Order of two Bloch levels at Γ in a hexagonal lattice with space group P6₃/mmc

A particle in the infinite continuum has H = −∇² + V, with

V = −0.8 C₁
C₁ = [sin x − sin y − sin(x − y)] sin z

The coordinates are the phases bᵢ·r of the cell's reciprocal basis, so ∇² = ∂x² + ∂x∂y + ∂y² + 1.5∂z², with energies in units of ħ²b₁²/2m. Reciprocal vectors G = (h, j, l) have integer entries, and |G|² = h² + hj + j² + 1.5l².

At Bloch vector k = (0, 0, 0), sector A is even under (x, y, z) → (y, x, z + π) and (x, y, −z + π), and odd under (−y, −x, z). Sector B is even under (x, y, −z + π), and odd under (x, x − y, z) and (−x, −x + y, z + π). Bound their lowest levels, E_A and E_B, and Δ = E_B − E_A.

Bounds are rounded outwards (lower ones down, upper ones up), and each term in a sum's upper bound is rounded up. Percentages, and bounds on Δ for this V, come from the printed numbers.

Term by term V ≥ −(0.8×3) = −2.4, and subdividing the cell proves V ≥ v = −2.08.

Sector A has symmetrized waves of kinetic energy 1, 2.5, 3, …, of which four are needed.

function | kinetic energy t | mean square
f₁ = sin x + sin y | 1 | 1
f₂ = cos x sin z − cos y sin z | 2.5 | 1/2
f₃ = cos(2x − y) sin z − cos(x − 2y) sin z | 4.5 | 1/2
f₄ = cos 2x sin z − cos 2y sin z | 5.5 | 1/2

C₁f₁ = (1/2) f₂ + (1/2) f₃ − (1/2) f₄
Vf₁ = −0.4 f₂ − 0.4 f₃ + 0.4 f₄

So f₁ has energy θ = 1, and squared couplings (after normalization) w₂ = 0.4²/2 = 0.08, w₃ = 0.4²/2 = 0.08 and w₄ = 0.4²/2 = 0.08. W = V − v is nonnegative with mean 2.08 in f₁, so Cauchy–Schwarz gives W ≥ |Wf₁⟩⟨Wf₁|/⟨f₁, Wf₁⟩ (Aronszajn). This rank-one term lifts the lowest level of −∇² + v from −1.08 to at least E, for any E between that and the next level, 0.42, at which Σ w/(t + v − E) ≤ 2.08²/(E + 1.08) − 2.08. At E = 0.33 the left side is 0.08/0.09 + 0.08/2.09 + 0.08/3.09 ≤ 0.889 + 0.039 + 0.026 = 0.954 and the right is at least 0.988, so E_A ≥ 0.33. V averages 0 in f₂, so f₁ + u f₂ has energy (1 − 0.4 u + 1.25 u²)/(1 + 0.5 u²), and u = 0.26 gives E_A ≤ 0.95.

Sector B starts at t = 1, 2.5, 3, …, of which five are needed.

function | t | mean square
g₁ = cos y − cos(x − y) | 1 | 1
g₂ = sin y sin z − sin(x − y) sin z | 2.5 | 1/2
g₃ = sin(2x − y) sin z − sin(x + y) sin z | 4.5 | 1/2
g₄ = sin(x − 2y) sin z | 4.5 | 1/4
g₅ = sin 2y sin z − sin(2x − 2y) sin z | 5.5 | 1/2

C₁g₁ = −(1/2) g₂ − (1/2) g₃ − g₄ − (1/2) g₅
Vg₁ = 0.4 g₂ + 0.4 g₃ + 0.8 g₄ + 0.4 g₅

Here θ = 1, and w₂ = 0.4²/2 = 0.08, w₃ = 0.4²/2 = 0.08, w₄ = 0.8²/4 = 0.16 and w₅ = 0.4²/2 = 0.08. Now W has mean 2.08, and E = 0.32 lies between −1.08 and 0.42. The sum is 0.08/0.1 + 0.24/2.1 + 0.08/3.1 ≤ 0.800 + 0.115 + 0.026 = 0.941, against 2.08²/1.4 − 2.08 ≥ 1.01, so E_B ≥ 0.32. V averages 0 in g₂, so g₁ + u g₂ has energy (1 + 0.4 u + 1.25 u²)/(1 + 0.5 u²), and u = −0.26 gives E_B ≤ 0.95.

So far −0.63 ≤ Δ ≤ 0.62, which leaves the order open. Now let P project on a sector's n functions of least kinetic energy, listed above or not. Ritz's upper bound ignores the rest. Schur's lower bound keeps the couplings to them, but lowers V to −2.08 among them. Aronszajn's lowers W = V + 2.08 ≥ 0 to WP(PWP)⁻¹PW, and also bounds the second level, which Temple's inequality needs.

sector | n | Ritz (upper) | Schur | Aronszajn | Temple | (upper − best lower)/splitting | time
A | 1 | 1.00 | 0.29 | 0.33 | no bound | 1641% | 4 ms
A | 4 | 0.945 | 0.854 | 0.860 | 0.740 | 208% | 4 ms
A | 11 | 0.9016 | 0.8997 | 0.8997 | 0.8924 | 4.7% | 5 ms
A | 27 | 0.900145 | 0.900113 | 0.900114 | 0.899847 | 0.076% | 8 ms
A | 64 | 0.90011778 | 0.90011770 | 0.90011770 | 0.90011646 | 0.00020% | 14 ms
B | 1 | 1.00 | 0.28 | 0.32 | no bound | 1666% | 4 ms
B | 3 | 0.95 | 0.77 | 0.78 | 0.59 | 416% | 4 ms
B | 7 | 0.8630 | 0.8577 | 0.8581 | 0.8455 | 12% | 5 ms
B | 16 | 0.8605 | 0.8590 | 0.8590 | 0.8532 | 3.7% | 4 ms
B | 37 | 0.8592995 | 0.8592978 | 0.8592979 | 0.8592803 | 0.0039% | 7 ms
B | 84 | 0.85929803 | 0.85929802 | 0.85929802 | 0.85929794 | 2.4×10⁻⁵% | 14 ms

Hence −0.04081976 ≤ Δ ≤ −0.04081967, and B is lower. Among all the levels at this k (uncertified), E_A is shared by bands 6 and 7 and E_B is shared by bands 4 and 5.

First-order perturbation theory gives Δ = 0, missing the splitting. Second order gives 1 − 0.08/1.5 − 0.08/3.5 − 0.08/4.5 ≈ 0.9060 for A, which is provably too high, by about 14% of |Δ|. For B it gives 1 − 0.08/1.5 − 0.24/3.5 − 0.08/4.5 ≈ 0.8603, which is provably too high, by about 2.5% of |Δ|.

With λV in place of V, the two unrounded second-order sums predict Δ ≈ −0.04571 λ².

λ | predicted | certified Δ
−1 | −0.0457 | [−0.0409, −0.0408]
0.25 | −0.00286 | [−0.00284, −0.00283]
0.5 | −0.0114 | [−0.0112, −0.0111]
1 | −0.0457 | [−0.0409, −0.0408]
2 | −0.183 | [−0.105, −0.104]
4 | −0.731 | [−0.0662, −0.0661]